Second-order bounds on the dipole moment μ_z of ketene

Ketene, H₂CCO, is planar (yz), with C–C′–O in that order along the twofold axis z. It has C–H = 1.09 Å, C–C′ = 1.32 Å, C′–O = 1.16 Å and ∠HCC′ = 120°. Ĥ is the Coulomb Hamiltonian of 16 electrons (6 more are frozen) in 11 orbitals: 4a₁² 5a₁² 6a₁² 7a₁² 1b₂² 1b₁² 2b₂² 2b₁² of Hartree–Fock (RHF) in cc-pVDZ, and the lowest 3 of the 6 virtual combinations closest to the STO-3G space. Its rounded integrals define a finite-basis problem, not the continuum one. Energies are in Eh, with totals counted from E(RHF) = −151.740 Eh. The Fock levels are 4a₁ −1.478 (66% on O), 5a₁ −1.047 (45% on C), 6a₁ −0.758 (69% on O), 7a₁ −0.676 (40% on C), 1b₂ −0.649 (29% on C), 1b₁ −0.641 (64% on O), 2b₂ −0.556 (43% on O), 2b₁ −0.360 (64% on C), 3b₂ 0.207 (61% on C′), 3b₁ 0.313 (54% on C′) and 8a₁ 0.547. Percentages are uncertified weights of orbitals on sets of like atoms and, below, of vectors in excitations i → a of the RHF determinant (only the largest are listed).

ψ is the lowest of 2377 ¹A₁ states (in C₂v), and A is the dipole moment μ_z, Σqz over all charges q, about the centre of nuclear charge (in D). Operators are projected on these states. Enclose ⟨A⟩ in ψ with a width quadratic in the error of the trial states φ: the normalized Møller–Plesset wavefunctions through a given order. A sharp floor under the second level may be used. Bounds are rounded outwards. Widths are taken from the printed bounds; other table entries, intermediate steps and diagnostics use unrounded values.

As exceptions, shares of the width and ratios quoted in the text come from the printed numbers. The bound s on the sine of φ's angle to ψ is rounded up.

The one-electron matrix of A has the rounded eigenvalues −7.6, −5.97, −5.87, −3.84, −0.39, −0.05, 1.01, 4.08, 5.79, 7.29, 8.33, and the frozen electrons add −1.57. Filling the unrounded ones from either end with 8 pairs gives A₋ = −38.9 ≤ A ≤ A₊ = 42.9. The second ¹A₁ level (46% 2b₁ → 3b₁), rounded down, is β = 0.291. A verified Cholesky factorization of Ĥ − β plus a rank-one term proves that only ψ lies below it (this step needs the whole matrix, and is not timed below). Let E and a be the means in φ, r = (Ĥ − E)φ, σ = ‖r‖ and f = (A − a)φ. By Temple and Eckart, the sine of φ's angle to ψ is at most s = σ/√(σ² + (β − E)²).

For x ⊥ φ, subtracting [Ĥ, |x⟩⟨φ| − |φ⟩⟨x|] from A leaves ⟨A⟩ unchanged since ψ is an eigenstate (the hypervirial theorem). In φ, the mean becomes a′ = a − 2⟨r, x⟩ and the spread ρ = ‖f − Kx‖, where K is Ĥ − E projected off φ. Splitting ψ along and across φ then puts ⟨A⟩ between a′ ∓ 2sρ + s²(A∓ − a′ ∓ 2σ‖x‖), and solving Kx ≈ f removes the term linear in s.

Order 6 has E = −0.0899 and σ = 0.03093, so s = 0.03093/√(0.03093² + 0.3809²) ≈ 0.0810. It has a = −1.268, ‖f‖ = 6.460 and ⟨r, f⟩ = 0.0102. On f, K has mean 0.69814 and root mean square 0.75952, so the best multiple is x = (0.69814/0.75952²) f = 1.21 f, with ρ = 6.460×√(1 − (0.69814/0.75952)²) ≈ 2.54. With x minimizing ρ among m vectors f, Kf, …:
m | ms | ρ | ‖x‖ | a′ | 2sρ | lower | upper
0 | – | 6.46 | 0 | −1.268 | 1.05 | −2.6 | 0.1
1 | 28 | 2.54 | 7.82 | −1.293 | 0.412 | −2.0 | −0.5
2 | 67 | 1.95 | 8.60 | −1.283 | 0.316 | −1.9 | −0.6
4 | 110 | 0.879 | 10.1 | −1.287 | 0.142 | −1.69 | −0.85
8 | 170 | 0.117 | 10.8 | −1.288 | 0.0190 | −1.56 | −0.97
16 | 260 | 0.00563 | 10.8 | −1.288 | 0.000912 | −1.55 | −0.99
32 | 430 | 1.29×10⁻⁶ | 10.8 | −1.288 | 2.09×10⁻⁷ | −1.54 | −0.99

At m = 8 the bounds are −1.288 − 0.0190 − 0.00655×(37.61 + 0.67) and −1.288 + 0.0190 + 0.00655×(44.19 + 0.67). The two terms in ρ are then 6.4% of the width, against 78% at m = 0. The last x is 51% 2b₁ → 3b₁, 33% 2b₂ → 3b₂ and 5.0% 7a₁ → 8a₁, and its largest contributions to a′ − a are −0.026 (2b₁ → 3b₁), −0.019 (2b₂ → 3b₂) and −0.0053 (1b₁ → 3b₁).

Diagonalization gives −1.29, from which these errors are counted. Each row uses the first m within 15% of its best width, and the last column divides its width by 0.311, the distance from RHF's −1.599 to the uncertified true −1.288 (A₋ or A₊ marks a bound no better than that):
φ | dimension | σ | s | error of a | of the last a′ | width at m = 0 | m used | lower | upper | relative width
RHF | 1 | 0.377 | 0.792 | −0.31 | −0.044 | 77 | 1 | −36 | 37 | 230
order 1 | 97 | 0.162 | 0.402 | −0.16 | −0.015 | 25 | 4 | −9 | 8 | 55
order 2 | 1281 | 0.0940 | 0.242 | 0.12 | −0.014 | 12 | 8 | −3.7 | 1.5 | 17
order 3 | 2377 | 0.0669 | 0.174 | −0.0027 | −0.0049 | 7.0 | 8 | −2.6 | 0.2 | 9.0
order 4 | 2377 | 0.0500 | 0.131 | 0.052 | −0.0028 | 4.9 | 8 | −2.0 | −0.4 | 5.1
order 6 | 2377 | 0.0309 | 0.0810 | 0.019 | −0.00089 | 2.7 | 8 | −1.56 | −0.97 | 1.9
order 8 | 2377 | 0.0201 | 0.0527 | 0.0086 | −0.00034 | 1.7 | 8 | −1.41 | −1.15 | 0.84

From order 1 to order 8, s falls 7.6-fold, the plain width 15-fold and the corrected one 65-fold. The RHF value, −1.599, is first excluded by order 6, and order 8 proves that correlation in this space raises ⟨A⟩ by 0.18 to 0.45 D. ⟨A⟩ is negative, as order 4 is the first to prove. Of the uncertified shift, 0.311, changes of occupation (chiefly 1b₂ −0.023, 2b₂ −0.027, 2b₁ −0.043, 3b₂ +0.054 and 3b₁ +0.063) supply −0.034. The other 0.345 is off-diagonal, A_pq times the density matrix, with its largest terms from 1b₂–2b₂ (2×5.67×0.0212 ≈ 0.24), 2b₂–3b₂ (2×3.15×0.0206 ≈ 0.13) and 2b₁–3b₁ (2×3.58×(−0.0160) ≈ −0.11).

Changing C′–O from 1.16 Å, with new orbitals, order 8 gives:
C′–O | RHF | range | s | m | ρ | a′ | lower | upper
1.00 Å | 0.06 | [−31.9, 46] | 0.0032 | 16 | 0.0027 | 0.17671 | 0.17637 | 0.17718
1.40 Å | −3.66 | [−48.9, 39.5] | 0.92 | 0 | 7.5 | −2 | A₋ | A₊
1.60 Å | −4.74 | [−52.8, 41.4] | no bound | – | – | – | – | –
1.90 Å | −4.65 | [−58, 47] | 0.92 | 0 | 7.2 | −4 | A₋ | A₊